Cutting a 12-site piece of the triangular lattice into fragments: lower bounds in the Hubbard model

The sites, with one orbital each, lie on a triangular grid:

   1
 2   3   4   5
       6       7   8
         9  10  11
              12

The 17 nearest-neighbour bonds are 1–2–3–4–5, 7–8, 9–10–11–12, 1–3, 3–6, 4–6, 5–7, 6–9, 7–10, 7–11, 8–11 and 10–12. The Hamiltonian is H = −t Σ hᵢⱼ + U Σ nᵢ↑nᵢ↓, where hᵢⱼ = Σσ (c†ᵢσ cⱼσ + h.c.) hops along a bond. Here t = 1 and U = 2, so energies are in units of t.

We bound E₀, the lowest energy of this finite lattice model with 14 electrons, using interacting pieces of at most five sites.

Bounds are rounded outwards (lower ones down, upper ones up, after a tiny safety margin that can shift even round values), unless marked “about”. Gaps and percentages come from the printed numbers.

From above, the best determinant found, with Sᶻ = 1, gives −7.573 and a Lanczos vector of spin 1 over 627,264 determinants gives E₀ ≤ −8.110, with a hopping energy of −14.8. For a lower bound, put xᵢ = nᵢ − 1 and qᵢ = xᵢ²/2. Since Σxᵢ = 2, the on-site terms equal 2Σqᵢ + 2, and any multiple μ(Σxᵢ − 2) can be subtracted. If H is cut into pieces, E₀ is at least the sum of their lowest eigenvalues, each taken over all electron numbers N and spins S (Anderson's bound).

Start with the bonds. Each term is shared equally among those of the 17 pieces that contain it. Here μ = 3, which leaves a constant of 8. Like pieces share a row.

piece | how many | N, S | energy ≥
−h₁₂ + q₁ + q₂ − (3/2)(x₁ + x₂) | 1 | 3, 1/2 or 4, 0 | −2.001
−h₁₃ + q₁ + (1/2)q₃ − (3/2)x₁ − (3/4)x₃ | 8 | 3, 1/2 | −1.781
−h₃₄ + (1/2)q₃ + (2/3)q₄ − (3/4)x₃ − x₄ | 2 | 2, 0 | −1.742
−h₄₅ + (2/3)q₄ + q₅ − x₄ − (3/2)x₅ | 2 | 3, 1/2 | −1.848
−h₄₆ + (2/3)(q₄ + q₆) − (x₄ + x₆) | 1 | 2, 0 | −1.695
−h₇,₁₀ + (1/2)(q₇ + q₁₀) − (3/4)(x₇ + x₁₀) | 3 | 2, 0 | −1.766

So E₀ ≥ 8 − 2.001 − 8×1.781 − 2×1.742 − 2×1.848 − 1.695 − 3×1.766 = −22.422. The pieces' ground states disagree: ⟨q₇⟩ is 0.189 in {5, 7} but 0.219 in {7, 11} (the symmetry-averaged trial state has 0.205). Moving a little of a term to the piece where it contributes the higher energy raises the sum.

The next table tunes the shares, then adds a free-electron piece that spans the whole graph (its minimum is −Σ|one-electron levels|), and then lets overlapping pieces trade terms Sᵢ·Sⱼ, xᵢxⱼ and longer hops that cancel in the sum. Each entry has its own tuned μ. A piece that lies inside a larger one is dropped.

pieces | how many | sites in each | equal | tuned | free piece | trades | gap/hopping energy | seconds
bonds | 17 | 2 | −22.22 | −21.87 | −10.70 | −10.70 | 18% | 0.6
stars (a site and its neighbours) | 8 | 3–5 | −10.93 | −9.76 | −9.25 | −8.82 | 4.8% | 2.2
connected triples | 26 | 3 | −15.79 | −10.44 | −9.57 | −9.41 | 8.8% | 1.9
connected sets of four | 37 | 4 | −13.90 | −9.84 | −9.36 | −8.98 | 5.9% | 5.7

For the stars, the three steps remove 41%, 18% and 15% of the equal shares' gap. Without the free piece, the tuned bonds do worse than simply dropping U, which gives about −15.49.

Here is a whole certificate on the stars, with the shares from the column “free piece” rounded. Here μ = 1.18, which leaves a constant of 4.36. Copies are images under the symmetries of H. A piece's slack is its mean in the symmetry-averaged trial state less its bound.

piece | copies | N, S | energy ≥ | slack
−0.84h₁₂ − 0.72(h₁₃ + h₂₃) − 0.27(h₃₄ + h₃₆) − 0.3h₄₆ + 2(q₁ + q₂) + 1.78q₃ + 0.57(q₄ + q₆) − 1.02(x₁ + x₂) − 0.71x₃ − 0.22(x₄ + x₆) | 1 | 6, 0 | −1.939 | 0.117
−0.12h₃₄ − 0.06h₃₆ − 0.08h₄₅ − 0.13h₄₆ + 0.11q₃ + 0.59q₄ + 0.14q₅ + 0.2q₆ − 0.05x₃ − 0.13x₄ − 0.01x₅ − 0.07x₆ | 2 | 4, 1 | −0.227 | 0.055
−0.33h₄₅ − 0.31h₅₇ + 0.64q₄ + 1.84q₅ + 0.6q₇ − 0.15x₄ − 0.65x₅ − 0.16x₇ | 2 | 4, 0 | −0.456 | 0.199
−0.02(h₅₇ + h₇,₁₀ + h₇,₁₁) − 0.04h₇₈ − 0.03h₈,₁₁ − 0.01h₁₀,₁₁ + 0.02(q₅ + q₁₀) + 0.13q₇ + 0.1q₈ + 0.04q₁₁ − 0.01x₅ − 0.05(x₇ + x₈) − 0.02x₁₁ | 2 | 6, 0 | −0.091 | 0.017
−0.69(h₇₈ + h₁₀,₁₂) − 0.34h₇,₁₀ − 0.62(h₇,₁₁ + h₁₀,₁₁) − 0.7(h₈,₁₁ + h₁₁,₁₂) + 1.25(q₇ + q₁₀) + 1.9(q₈ + q₁₂) + 1.92q₁₁ − 0.33(x₇ + x₁₀) − 0.88(x₈ + x₁₂) − 0.78x₁₁ | 1 | 6, 0 | −2.602 | 0.178
−0.16h₁₂ − 0.28(h₁₃ + h₂₃) − 0.55(h₃₄ + h₃₆) − 0.59(h₄₅ + h₆₉) − 0.44h₄₆ − 0.67(h₅₇ + h₉,₁₀) − 0.27(h₇₈ + h₈,₁₁ + h₁₀,₁₂ + h₁₁,₁₂) − 0.62h₇,₁₀ − 0.35(h₇,₁₁ + h₁₀,₁₁) − 0.16(x₁ + x₂) − 0.37x₃ − 0.61(x₄ + x₆) − 0.51(x₅ + x₉) − 0.64(x₇ + x₁₀) − 0.25(x₈ + x₁₂) − 0.36x₁₁ | 1 | free | −7.537 | 0.321

So E₀ ≥ 4.36 − 1.939 − 2×0.227 − 2×0.456 − 2×0.091 − 2.602 − 7.537 = −9.266. The slacks of all copies add up to 1.158, which is this certificate's gap up to rounding, and 34% of that lies in the piece on {4, 5, 7} and its image. The best entry in the table of all the cuts gives −8.82 ≤ E₀ ≤ −8.110.